Where Temple's bound loses for ¹A′, ³A′ and ³A″ in He₂H³⁺ (triangle with sides R and 3R/2 at 120°, R = 1.25 bohr)

Two electrons move in the continuum around fixed nuclei: He(1) is a distance R from He(2) and H is 3R/2 from it, at an angle of 120°, where R = 1.25. In atomic units Ĥ = h₁ + h₂ + 1/r₁₂, with h = −∇²/2 − 2/r_He(1) − 2/r_He(2) − 1/r_H. Energies omit the nuclear repulsion, 4/1.25 + 2/1.875 + 2/2.724 ≈ 5.001. The point group is Cs, with He(1) at (0.99, 0, 0), He(2) at (−0.19, −0.41, 0) and H at (−1.61, 0.82, 0). In each of the sectors ¹A′ (totally symmetric), ³A′ and ³A″ (transforming like z), the levels are E₀ ≤ E₁ ≤ …, with each multiplet counted once. How is a trial function's residual spread over kinetic energy, and what does weighting it gain?

Bounds are rounded outwards (lower ones and ρ down, upper ones up), and gaps and percentages come from the printed numbers. Gaps, w and w·m are rounded up, and shares of ‖r‖² down.

Certified lower bounds on the levels of h include −4.435 (1a′), −3.234 (2a′), −2.264 (3a′), −2.040 (1a″), −1.846 (4a′), −1.315 (2a″) and −1.190 (3a″). Their sums bound the levels of Ĥ, as the repulsion is positive. Bazley's projection, 1/r₁₂ ≥ (Q r₁₂ Q)⁻¹ with Q spanned by the pairs of 37 orbitals, restores part of it:

sector | some low configurations without repulsion | Bazley's E₀ ≥ | Bazley's E₁ ≥
¹A′ | (1a′)² −8.870, 1a′ 2a′ −7.669, 1a′ 3a′ −6.699 | −7.847 | −6.561
³A′ | 1a′ 2a′ −7.669, 1a′ 3a′ −6.699, 1a′ 4a′ −6.281 | −6.984 | −6.169
³A″ | 1a′ 1a″ −6.475, 1a′ 2a″ −5.750, 1a′ 3a″ −5.625 | −5.882 | −5.328

For a normalized ψ of K symmetrized correlated Gaussians, λ = ⟨Ĥ⟩ is an upper bound and r = (Ĥ − λ)ψ is the residual. If λ < ρ ≤ E₁, then (Ĥ − E₀)(Ĥ − ρ) ≥ 0, which gives Temple's E₀ ≥ λ − ‖r‖²/(ρ − λ). Even with half its kinetic energy, h is certified to stay above −6.7. So with T the electrons' kinetic energy and any s > 0, Ĥ + c ≥ (T + s)/2 for c = 13.4 + s/2. Dividing the product by Ĥ + c discounts the residual's short wavelengths, and gives the weighted bound E₀ ≥ λ − μ(ρ + c)/(ρ − λ) for a certified μ ≥ 2⟨r|(T + s)⁻¹|r⟩. Both norms are rounded up far enough to cover the rounding of λ.

Both norms come from m(t) = ⟨r|exp(−tT)|r⟩, in which kinetic energies above about 1/t are damped: ‖r‖² = m(0), and μ must be at least 2∫exp(−st)m(t)dt over t > 0. That integrand is convex, so trapezoids overestimate it, and any μ ≥ Σ w·m will do. The weight w is exp(−st) times the lengths of the intervals beside t, with 2/s for the unbounded one. Each sector's first table has m for several bases, and that sum for the largest, all rounded up. Its second compares some smaller bases' gaps with their error, estimated by the height δ of their λ above the best one.

¹A′ has ρ = −6.561, s = 2 and c = 14.4:

t | m, K = 16 | m, K = 64 | m, K = 256 | w | w·m
0 | 3.27 | 0.854 | 0.101 | 5.00×10⁻⁶ | 5.05×10⁻⁷
5×10⁻⁶ | not computed | not computed | 0.00589 | 2.00×10⁻⁵ | 1.18×10⁻⁷
2×10⁻⁵ | not computed | 0.274 | 0.00224 | 9.50×10⁻⁵ | 2.13×10⁻⁷
0.0001 | not computed | 0.0870 | 0.000794 | 0.000480 | 3.82×10⁻⁷
0.0005 | 0.886 | 0.0268 | 0.000293 | 0.00190 | 5.57×10⁻⁷
0.002 | 0.376 | 0.00973 | 0.000122 | 0.00947 | 1.16×10⁻⁶
0.01 | 0.124 | 0.00270 | 3.73×10⁻⁵ | 0.0471 | 1.76×10⁻⁶
0.05 | 0.0237 | 0.000520 | 6.86×10⁻⁶ | 0.172 | 1.18×10⁻⁶
0.2 | 0.00390 | 8.26×10⁻⁵ | 8.49×10⁻⁷ | 0.637 | 5.41×10⁻⁷
1 | 0.000321 | 5.91×10⁻⁶ | 4.21×10⁻⁸ | 0.244 | 1.03×10⁻⁸

The sum is at most 6.43×10⁻⁶. With μ = 6.43×10⁻⁶ and λ = −7.7909340 the gap is 6.43×10⁻⁶·7.839/1.2299340 ≤ 0.0000410, against Temple's 0.101/1.2299340 ≤ 0.0822. So E₀ ∈ [−7.7909750, −7.7909340].

K | λ | δ | ‖r‖² | μ | Temple gap/δ | weighted gap/δ
2 | −7.462 | 0.329 | 10.4 | 0.647 | 35 | 17
4 | −7.681 | 0.110 | 8.43 | 0.224 | 68 | 14
8 | −7.752 | 0.0389 | 4.68 | 0.0788 | 101 | 13
32 | −7.7893 | 0.00163 | 2.06 | 0.00412 | 1029 | 16
64 | −7.79074 | 0.000194 | 0.854 | 0.000500 | 3580 | 16

³A′ has ρ = −6.169, s = 2 and c = 14.4:

t | m, K = 16 | m, K = 64 | m, K = 256 | w | w·m
0 | 3.87 | 0.797 | 0.123 | 5.00×10⁻⁶ | 6.15×10⁻⁷
5×10⁻⁶ | not computed | not computed | 0.00739 | 2.00×10⁻⁵ | 1.48×10⁻⁷
2×10⁻⁵ | not computed | not computed | 0.00332 | 9.50×10⁻⁵ | 3.16×10⁻⁷
0.0001 | not computed | 0.0814 | 0.00117 | 0.000480 | 5.62×10⁻⁷
0.0005 | 1.07 | 0.0294 | 0.000408 | 0.00190 | 7.76×10⁻⁷
0.002 | 0.370 | 0.00952 | 0.000180 | 0.00947 | 1.71×10⁻⁶
0.01 | 0.116 | 0.00299 | 5.61×10⁻⁵ | 0.0471 | 2.65×10⁻⁶
0.05 | 0.0285 | 0.000690 | 1.03×10⁻⁵ | 0.172 | 1.78×10⁻⁶
0.2 | 0.00465 | 0.000112 | 1.22×10⁻⁶ | 0.637 | 7.78×10⁻⁷
1 | 0.000194 | 6.90×10⁻⁶ | 5.33×10⁻⁸ | 0.244 | 1.31×10⁻⁸

The sum is at most 9.35×10⁻⁶. With μ = 9.35×10⁻⁶ and λ = −6.9649862 the gap is 9.35×10⁻⁶·8.231/0.7959862 ≤ 0.0000967, against Temple's 0.123/0.7959862 ≤ 0.155. So E₀ ∈ [−6.9650829, −6.9649862].

K | λ | δ | ‖r‖² | μ | Temple gap/δ | weighted gap/δ
2 | −6.591 | 0.374 | 11.6 | 0.606 | 73 | 32
4 | −6.840 | 0.125 | 8.71 | 0.209 | 104 | 21
8 | −6.923 | 0.0420 | 6.73 | 0.0775 | 213 | 20
32 | −6.9633 | 0.00169 | 2.06 | 0.00382 | 1535 | 23
64 | −6.96476 | 0.000226 | 0.797 | 0.000598 | 4432 | 27

³A″ has ρ = −5.328, s = 5 and c = 15.9:

t | m, K = 16 | m, K = 64 | m, K = 256 | w | w·m
0 | 1.98 | 0.561 | 0.133 | 2.00×10⁻⁵ | 2.66×10⁻⁶
2×10⁻⁵ | not computed | not computed | 0.00589 | 0.000100 | 5.89×10⁻⁷
0.0001 | not computed | 0.0750 | 0.00223 | 0.000480 | 1.08×10⁻⁶
0.0005 | 0.598 | 0.0221 | 0.000990 | 0.00190 | 1.89×10⁻⁶
0.002 | 0.189 | 0.00913 | 0.000481 | 0.00941 | 4.53×10⁻⁶
0.01 | 0.0562 | 0.00329 | 0.000171 | 0.0457 | 7.82×10⁻⁶
0.05 | 0.0181 | 0.000814 | 4.04×10⁻⁵ | 0.148 | 5.98×10⁻⁶
0.2 | 0.00356 | 0.000139 | 6.62×10⁻⁶ | 0.203 | 1.35×10⁻⁶

The sum is at most 2.59×10⁻⁵. With μ = 2.59×10⁻⁵ and λ = −5.867366 the gap is 2.59×10⁻⁵·10.572/0.539366 ≤ 0.000508, against Temple's 0.133/0.539366 ≤ 0.247. So E₀ ∈ [−5.867874, −5.867366].

K | λ | δ | ‖r‖² | μ | Temple gap/δ | weighted gap/δ
1 | −5.422 | 0.445 | 4.26 | 0.412 | 102 | 104
2 | −5.611 | 0.256 | 4.85 | 0.259 | 67 | 38
4 | −5.786 | 0.0814 | 4.56 | 0.108 | 122 | 31
8 | −5.843 | 0.0244 | 3.28 | 0.0344 | 261 | 29
32 | −5.8660 | 0.00137 | 1.08 | 0.00240 | 1465 | 34

At most 2.72 m(t) of ‖r‖² can lie at kinetic energies T < 1/t, so the rest lies higher. That share is shown for the largest basis, using a lower bound on its ‖r‖². The table also gives the factors by which the error and the two norms fall as K grows, and the enclosure's width relative to the ionization energy (the ion's ground energy, from a separate trial function, less this level's upper bound: −4.431 + 7.790 = 3.359 for ¹A′, −4.431 + 6.964 = 2.533 for ³A′, −4.431 + 5.867 = 1.436 for ³A″).

sector | share of ‖r‖² | K | δ falls by | μ by | ‖r‖² by | width | seconds for the largest basis
¹A′ | 1 − 2.72·0.00589/0.100 ≥ 83% at T > 200000 | 8 → 64 | 201 | 158 | 5.5 | 0.0012% | 26
³A′ | 1 − 2.72·0.00739/0.122 ≥ 83% at T > 200000 | 8 → 64 | 186 | 130 | 8.4 | 0.0038% | 26
³A″ | 1 − 2.72·0.00589/0.131 ≥ 87% at T > 50000 | 4 → 32 | 59 | 45 | 4.2 | 0.035% | 36